Ranking 4 shapes of H₆⁵⁺

Shape I: Sites 1–6 are fixed at (0,0,0), (0,0,1), (0,1,1), (1,1,1), (1,2,1) and (2,1,1), in units of 1.8.
Shape II: Sites 1–6 are fixed at (0,0,1), (0,1,1), (1,0,1), (1,1,0), (1,1,1) and (1,1,2), in units of 1.8.
Shape III: Sites 1–6 are fixed at (0,0,1), (0,1,0), (0,1,1), (1,1,1), (1,2,1) and (2,1,1), in units of 1.8.
Shape IV: Sites 1–6 are fixed at (0,1,0), (1,0,0), (1,1,0), (1,1,1), (1,2,1) and (2,1,1), in units of 1.8.
Each site holds a proton. An electron in ℝ³ has H = −½Δ − Σ Zᵢ/rᵢ in atomic units, Zᵢ being the 6 charges and rᵢ its distances to them. How do I, II, III and IV rank by the ground energy E, and by E + U with the nuclear repulsion U?

Bounds are rounded outwards (lower ones down, upper ones up). Differences and the percentage come from the printed bounds.

First, each one's point group, its repulsion, and the upper bound from an atomic orbital exp(−Zᵢrᵢ) on the best site:
I (C₁): U = 5/1.8 + 4/√6.48 + 1/√9.72 + 1/3.6 + 2/√16.2 + 2/√19.44 is in [5.8981, 5.8982]. Site 4 feels the potential 3/1.8 + 1/2.55 + 1/3.12 ≈ 2.38, and gives E ≤ −2.74.
II (C₂v): U = 6/1.8 + 6/√6.48 + 2/√9.72 + 1/3.6 is in [6.6096, 6.6097]. Site 5 feels the potential 4/1.8 + 1/2.55 ≈ 2.61, and gives E ≤ −2.93.
III (C₁): U = 5/1.8 + 5/√6.48 + 1/√9.72 + 1/3.6 + 3/√16.2 is in [6.0858, 6.0859]. Site 4 feels the potential 3/1.8 + 2/2.55 ≈ 2.45, and gives E ≤ −2.80.
IV (C₂h): U = 5/1.8 + 6/√6.48 + 2/√9.72 + 2/√16.2 is in [6.2732, 6.2733]. Site 3 feels the potential 3/1.8 + 2/2.55 ≈ 2.45, and gives E ≤ −2.80.

By Lieb's monotonicity theorem, E can't fall if none of the 15 distances shrinks.
E(IV) ≤ E(III): sending IV's sites 1–6 to III's 1, 2, 3, 4, 6, 5 stretches R₁₅ from 3.12 to 4.02 and R₃₅ from 2.55 to 3.6.

Write E = −k²/2. Relative to −½Δ + k²/2, each k/rᵢ has the eigenvalue 1/n on the nth shell of Sturmians (hydrogen orbitals with exponent k) about its site. Raising these to 1/(N+1) past shell N can only strengthen the attraction, and dropping them only weaken it, so finite matrices enclose E (Birman–Schwinger). The table has these enclosures, and how many of the 6 pairs they order.
N | I | II | III | IV | by E | by E+U | time
2 | [−3.80, −1.82] | [−3.86, −2.09] | [−3.81, −1.90] | [−3.83, −1.98] | 0 | 0 | 0.2 s
4 | [−3.02, −2.68] | [−3.29, −3.12] | [−3.11, −2.83] | [−3.18, −2.95] | 2 | 2 | 0.2 s
6 | [−2.957, −2.902] | [−3.260, −3.231] | [−3.060, −3.015] | [−3.139, −3.104] | 6 | 6 | 0.5 s
8 | [−2.947, −2.927] | [−3.254, −3.239] | [−3.051, −3.033] | [−3.132, −3.116] | 6 | 6 | 2.1 s

With the best bounds above, the differences in E are IV − II in [0.107, 0.138], III − IV in [0.065, 0.099] and I − III in [0.086, 0.124]. So II < IV < III < I. The widest enclosure is 6.8% of the least difference between II and I, 0.292. The differences in E + U are III − I in [0.063, 0.102], IV − III in [0.088, 0.123] and II − IV in [0.198, 0.230]. So I < III < IV < II.